The ⁷K terms of h¹⁴ with Coulomb repulsion on a sphere: a test of Hund's first rule by pair counting

14 electrons occupy the 22 states of one l = 5 shell, without spin–orbit coupling. With n_λ the number of pairs of orbital angular momentum λ,
H = 100 n₀ + 24 n₁ + 26 n₂ + n₃ + 4 n₄ − 11 n₅ − 5 n₆ − 16 n₇ − 5 n₈ − 14 n₉ + 21 n₁₀,
scaled and rounded from Coulomb repulsion on a sphere's surface, less its monopole part. Bound E, the lowest of the 21 ⁷K terms, and compare it with the term that Hund's rules pick.

Bounds are rounded outwards (lower ones down, upper ones up), the certificate's collected terms down, and the distance to Hund's term up. Gaps and percentages come from the printed numbers.

Hund's term ⁹Q occurs once and contains the determinant with m = 5, …, −5 up and m = 5, 4, 3 down. That has n₀ = 3/11, n₁ = 42/11, n₂ = 15/11, n₃ = 98/11, n₄ = 27/11, n₅ = 14, n₆ = 39/11, n₇ ≈ 19.80, n₈ = 51/11, n₉ ≈ 26.48 and n₁₀ = 63/11, so, from the unrounded numbers, E(⁹Q) ≈ −588.96.

Minimizing ⟨H⟩ over mean n_λ ≥ 0, under conditions that every state obeys, bounds E from below. Of the 91 pairs, spin 3 makes Y = n₁ + n₃ + n₅ + n₇ + n₉ = S(S + 1)/2 + 3·14·12/8 = 69 triplets. L = 7 fixes X = 2 n₁ + 6 n₂ + 12 n₃ + 20 n₄ + 30 n₅ + 42 n₆ + 56 n₇ + 72 n₈ + 90 n₉ + 110 n₁₀ at 56 + 14·12·30 = 5096. So E ≥ −1214.0, at n₆ = 176/15, n₇ = 69 and n₈ = 154/15. The squares of the charge and spin multipoles of rank k ≤ 10 can't be negative: G_k = 14 + 2 Σ R_k n_λ ≥ 0 and G′_k = 42 + 2 (Σ_(λ odd) − 3 Σ_(λ even)) R_k n_λ ≥ 0, with the 6j symbol R_k = 11(−1)^λ{5 5 λ; 5 5 k}. The eight holes form pairs too. In a channel of w = 2λ + 1 (singlet) or 3(2λ + 1) (triplet) states, reordering the operators counts h_λ = n_λ + w(1 − 2·14/22) ≥ 0 of them, so n₀ ≥ 3/11, n₁ ≥ 27/11, n₂ ≥ 15/11, n₃ ≥ 63/11, n₄ ≥ 27/11, n₅ ≥ 9, n₆ ≥ 39/11, n₇ ≥ 135/11, n₈ ≥ 51/11, n₉ ≥ 171/11 and n₁₀ ≥ 63/11. With v particles unpaired (the seniority), the quasi-spin Casimir gives n₀ = (14 − v)(10 − v)/44. The levels divide into 4 with v = 6 and 17 with v = 8, so n₀ ≤ 8/11.

Each step imposes the violated condition that raises the bound most. Only the closest runners-up are named, and bounds come from the unrounded minima.
1. G₂ = 14 + (390 n₀ + 351 n₁ + 277 n₂ + 176 n₃ + 60 n₄ − 55 n₅ − 149 n₆ − 198 n₇ − 174 n₈ − 45 n₉ + 225 n₁₀)/195 is −74.2 there. Imposing G₂ ≥ 0 gives E ≥ −825.8, at n₄ ≈ 18.77, n₅ ≈ 27.08, n₆ ≈ 3.23 and n₉ ≈ 41.92. In its place, n₁₀ ≥ 63/11 would give −1049.5, n₁ ≥ 27/11 would give −1115.9 and n₃ ≥ 63/11 would give −1116.7.
2. G₄ = 14 + (234 n₀ + 156 n₁ + 36 n₂ − 69 n₃ − 107 n₄ − 60 n₅ + 36 n₆ + 96 n₇ + 36 n₈ − 108 n₉ + 36 n₁₀)/117 is −54.8 there. Imposing G₄ ≥ 0 gives E ≥ −653.4, at n₃ = 850/39, n₆ = 854/51, n₇ ≈ 20.45, n₉ ≈ 26.75 and n₁₀ = 268/51. In its place, n₁₀ ≥ 63/11 would give −734.6, n₁ ≥ 27/11 would give −780.8 and G′₉ (which was −28) would give −788.5.
3. G₆ = 14 + (13260 n₀ + 3978 n₁ − 5066 n₂ − 5032 n₃ + 2040 n₄ + 5015 n₅ − 1271 n₆ − 4878 n₇ + 4614 n₈ − 1665 n₉ + 225 n₁₀)/6630 is −27.3 there. Imposing G₆ ≥ 0 gives E ≥ −617.0, at n₁ ≈ 9.71, n₃ ≈ 5.91, n₅ ≈ 6.76, n₆ = 22, n₇ ≈ 9.34 and n₉ ≈ 37.29. In its place, n₅ ≥ 9 would give −629.6.
4. Imposing n₀ ≥ 3/11 gives E ≥ −601.1, at n₀ = 3/11, n₁ ≈ 9.29, n₃ ≈ 6.14, n₅ ≈ 6.74, n₆ = 239/11, n₇ ≈ 9.57 and n₉ ≈ 37.26. In its place, G₁₀ (which was −6.2) would give −607.8.
5. Imposing n₁₀ ≥ 63/11 gives E ≥ −592.2, at n₀ = 3/11, n₁ ≈ 3.90, n₃ ≈ 9.63, n₅ ≈ 13.99, n₆ = 16, n₇ ≈ 14.17, n₉ ≈ 27.30 and n₁₀ = 63/11. In its place, G₁₀ (which was −5.1) would give −593.5.
6. Imposing n₂ ≥ 15/11 gives E ≥ −586.0, at n₀ = 3/11, n₁ ≈ 3.33, n₂ = 15/11, n₃ ≈ 8.54, n₅ ≈ 15.03, n₆ = 161/11, n₇ ≈ 14.87, n₉ ≈ 27.23 and n₁₀ = 63/11. In its place, n₄ ≥ 27/11 would give −590.2.
7. Imposing n₄ ≥ 27/11 gives E ≥ −584.0, at n₀ = 3/11, n₁ ≈ 3.38, n₂ = 15/11, n₃ ≈ 7.51, n₄ = 27/11, n₅ ≈ 14.24, n₆ = 134/11, n₇ ≈ 16.91, n₉ ≈ 26.96 and n₁₀ = 63/11. In its place, n₈ ≥ 51/11 would give −585.4.
8. Imposing n₈ ≥ 51/11 gives E ≥ −583.4, at n₀ = 3/11, n₁ ≈ 2.22, n₂ = 15/11, n₃ ≈ 10.84, n₄ = 27/11, n₅ ≈ 13.33, n₆ = 83/11, n₇ ≈ 18.00, n₈ = 51/11, n₉ ≈ 24.62 and n₁₀ = 63/11. In its place, G₅ (which was −10) would give −583.5.
9. Imposing n₁ ≥ 27/11 gives E ≥ −581.1, at n₀ = 3/11, n₁ = 27/11, n₂ = 15/11, n₃ ≈ 10.20, n₄ = 27/11, n₅ = 14, n₆ = 83/11, n₇ ≈ 17.65, n₈ = 51/11, n₉ ≈ 24.69 and n₁₀ = 63/11.
Now all 31 hold. For a certificate, subtract the conditions with rounded multipliers, collect terms, and give all 91 pairs the lowest coefficient:
H ≥ H − 9.6457 G₂ − 2.3743 G₄ − 72.556 h₀ − 10.357 h₁₀ − 8.4155 h₂ − 0.63952 h₄ − 2.4969 h₈ − 9.3575 h₁ + 9.2057 (Y − 69) + 0.042009 (X − 5096)
≥ −890.856 + 3.404 n₀ + 3.404 n₁ + 3.404 n₂ + 3.404 n₃ + 3.404 n₄ + 3.404 n₅ + 3.404 n₆ + 3.404 n₇ + 3.404 n₈ + 3.404 n₉ + 3.403 n₁₀
≥ −890.856 + 91·3.403 ≥ −581.2. The unrounded certificate, which isn't printed, proves the stronger −581.1.

The best ⁷K vector in 128 determinants, with n_λ ≈ 0.29, 3.79, 1.56, 8.81, 3.06, 13.69, 4.82, 19.01, 6.52, 23.70, 5.75, gives E ≤ −540.8. Its excess of 40.4 over −581.2 comes from the certificate's terms (multiplier times value in the unrounded state), led by 9.3575·1.34 for h₁ (31%), 9.6457·1.01 for G₂ (24%), 2.3743·4.08 for G₄ (24%), 2.4969·1.89 for h₈ (12%) and 8.4155·0.198 for h₂ (4%). The linear program (7 ms) leaves a gap of 84% of 48.2, that vector's distance to ⁹Q. For O cubic in the fermion operators, O†O + OO† ≥ 0 has no three-body part. These T1 and T2 conditions (0.2 s) raise the bound to −559.1 (gap 38%).
So 29.8 ≤ E − E(⁹Q) ≤ 48.2, with the lower bound from the run with T1 and T2, whose own certificate isn't printed. The ⁷K terms obey Hund's first rule, as is proved from step 6 on.

Lower and upper bounds on the lowest term of each of these types, measured from ⁹Q:
term | how many | linear program | + T1, T2 | at most
⁷F | 16 | 9.6 | 33.2 | 58.4
⁷G | 16 | 9.3 | 32.4 | 52.7
⁷H | 20 | 8.9 | 31.6 | 52.1
⁷I | 19 | 8.4 | 30.7 | 55.1
⁷K | 21 | 7.8 | 29.8 | 48.2
⁷L | 18 | 7.1 | 28.8 | 49.5
⁷M | 18 | 6.3 | 27.6 | 46.1
⁷N | 15 | 5.6 | 26.3 | 45.9
⁷O | 14 | 5.6 | 25.0 | 48.1